Bounds along a uniform stretch of NH⁶⁺

Two electrons move in the continuum around fixed nuclei: N and H are a distance R apart. In atomic units Ĥ = h₁ + h₂ + 1/r₁₂ + 7/R, with h = −∇²/2 − 7/r_N − 1/r_H, and the last term of Ĥ is the Coulomb energy among the centres. The point group is C∞v, of whose rotations about the z axis only multiples of 45° are used to sort the states. Enclose the lowest singlet and triplet at R = 0.25, 0.4, 0.8, 1, 1.5 and 2.5, and the two-electron levels between those sizes.

Bounds are rounded outwards (lower ones down, upper ones up), with a²L rounded down and the tangents' coefficients up. Gaps come from the printed numbers.

Certified lower bounds on the lowest few levels of h are:

R | 1σ | 2σ | 1π | 3σ
0.25 | −28.264 | −8.341 | −7.818 | −7.490
0.4 | −27.000 | −8.497 | −7.628 | −7.261
0.8 | −25.754 | −8.005 | −7.181 | −6.913
1 | −25.502 | −7.653 | −7.022 | −6.808
1.5 | −25.171 | −7.047 | −6.761 | −6.637
2.5 | −24.902 | −6.605 | −6.518 | −6.465

The electrons' repulsion is positive, so filling those levels gives a lower bound, called bare. Bazley's bound restores part of the repulsion, by the Cauchy–Schwarz inequality 1/r₁₂ ≥ (Q r₁₂ Q)⁻¹ on a set Q of orbital pairs. Correlated Gaussians give the upper bound. If that lies below Bazley's bound ρ on the next level of the same symmetry (or a later one, if several are treated together), their residual, weighted by the inverse kinetic energy, gives a third lower bound (Temple and Lehmann). The lowest singlet has no node and so is totally symmetric, while for other spins the lower bounds are taken over every symmetry and Gaussians are tried in the likeliest. The leading configurations' weights are uncertified. These first tables omit the Coulomb energy among the centres, and give in brackets the gap to the upper bound as a share of the trial function's mean electron repulsion W.

R | lowest singlet found | W | bare | Bazley | ρ | best enclosure
0.25 | ¹Σ⁺ (1σ)² over 99% | 4.178 | −56.528 | −52.477 (6.6%) | −34.67 | [−52.1995985, −52.1995734] (0.00060%)
0.4 | ¹Σ⁺ (1σ)² over 99% | 4.082 | −54.000 | −50.039 (6.8%) | −33.61 | [−49.7624246, −49.7623987] (0.00063%)
0.8 | ¹Σ⁺ (1σ)² over 99% | 4.062 | −51.508 | −47.584 (7.3%) | −32.15 | [−47.2877225, −47.2877109] (0.00029%)
1 | ¹Σ⁺ (1σ)² over 99% | 4.063 | −51.004 | −47.065 (6.9%) | −31.62 | [−46.7840836, −46.7840222] (0.0015%)
1.5 | ¹Σ⁺ (1σ)² over 99% | 4.063 | −50.342 | −46.397 (6.9%) | −28.363 (above three levels) | [−46.115280, −46.115257] (0.00057%)
2.5 | ¹Σ⁺ (1σ)² over 99% | 4.063 | −49.804 | −45.861 (6.9%) | −30.01 | [−45.5815275, −45.5815040] (0.00058%)

R | lowest triplet found | W | bare | Bazley | ρ | best enclosure
0.25 | ³Σ⁺ 1σ 2σ 96% | 1.618 | −36.605 | −34.918 (1.0%) | −34.37 | [−34.90531, −34.90120] (0.25%)
0.4 | ³Σ⁺ 1σ 2σ 98% | 1.582 | −35.497 | −33.861 (1.1%) | −32.89 | [−33.84611, −33.84389] (0.14%)
0.8 | ³Σ⁺ 1σ 2σ 98% | 1.386 | −33.759 | −32.323 (1.1%) | −31.29 | [−32.308758, −32.307799] (0.069%)
1 | ³Σ⁺ 1σ 2σ 97% | 1.319 | −33.155 | −31.776 (0.80%) | −30.94 | [−31.76661, −31.76545] (0.088%)
1.5 | ³Σ⁺ 1σ 2σ 92%, 1σ 3σ 5% | 1.254 | −32.218 | −30.886 (1.0%) | −30.42 | [−30.87483, −30.87308] (0.14%)
2.5 | ³Σ⁺ 1σ 2σ 73%, 1σ 3σ 25% | 1.231 | −31.507 | −30.196 (0.89%) | −29.933 | [−30.19045, −30.18501] (0.44%)

R | triplet − singlet with Bazley's bounds | with the best
0.25 | [17.2815734, 17.57580] | [17.2942634, 17.2983985]
0.4 | [15.9013987, 16.19511] | [15.9162887, 15.9185346]
0.8 | [14.9647109, 15.276201] | [14.9789529, 14.9799235]
1 | [15.0080222, 15.29955] | [15.0174122, 15.0186336]
1.5 | [15.229257, 15.52392] | [15.240427, 15.242200]
2.5 | [15.3855040, 15.67599] | [15.3910540, 15.3965175]

Scaling lengths by R turns R²Ĥ into a kinetic energy plus R times a fixed potential, so for the total energy R²E is concave. At each size a, adding the centres' unrounded energy gives totals L ≤ E ≤ U. Chords of a²L bound R²E from below, and the trial function, of kinetic energy T, gives the tangent a²T + a(U − T)R from above. U is raised by 0.0001, which covers the rounding of T for R ≥ a/2.

a | singlet [L, U] | T | a²L | tangent | halfway to the next size
0.25 | [−24.1996, −24.1994] | 46.7265 | −1.5125 | 2.9205 − 17.7314R | E(0.325) ∈ [−31.6, −26.9]
0.4 | [−32.2625, −32.2622] | 45.0855 | −5.1620 | 7.2137 − 30.9390R | E(0.6) ∈ [−41.5, −31.5]
0.8 | [−38.5378, −38.5376] | 44.7644 | −24.6642 | 28.6493 − 66.6416R | E(0.9) ∈ [−39.8, −38.6]
1 | [−39.7841, −39.7839] | 44.7734 | −39.7841 | 44.7734 − 84.5573R | E(1.25) ∈ [−42.6, −38.9]
1.5 | [−41.4487, −41.4484] | 44.7799 | −93.2596 | 100.7548 − 129.3424R | E(2) ∈ [−45.1, −39.4]
2.5 | [−42.7816, −42.7814] | 44.7813 | −267.3850 | 279.8832 − 218.9067R | —

a | triplet [L, U] | T | a²L | tangent | halfway to the next size
0.25 | [−6.9054, −6.9011] | 32.5043 | −0.4316 | 2.0316 − 9.8513R | E(0.325) ∈ [−14.5, −11.1]
0.4 | [−16.3462, −16.3437] | 31.7261 | −2.6154 | 5.0762 − 19.2279R | E(0.6) ∈ [−24.6, −18.1]
0.8 | [−23.5588, −23.5576] | 29.8952 | −15.0777 | 19.1330 − 42.7622R | E(0.9) ∈ [−24.60, −23.89]
1 | [−24.7667, −24.7653] | 29.3487 | −24.7667 | 29.3487 − 54.1140R | E(1.25) ∈ [−26.8, −24.5]
1.5 | [−26.2082, −26.2063] | 29.0051 | −58.9685 | 65.2615 − 82.8171R | E(2) ∈ [−28.8, −25.0]
2.5 | [−27.3905, −27.3849] | 29.2733 | −171.1907 | 182.9582 − 141.6455R | —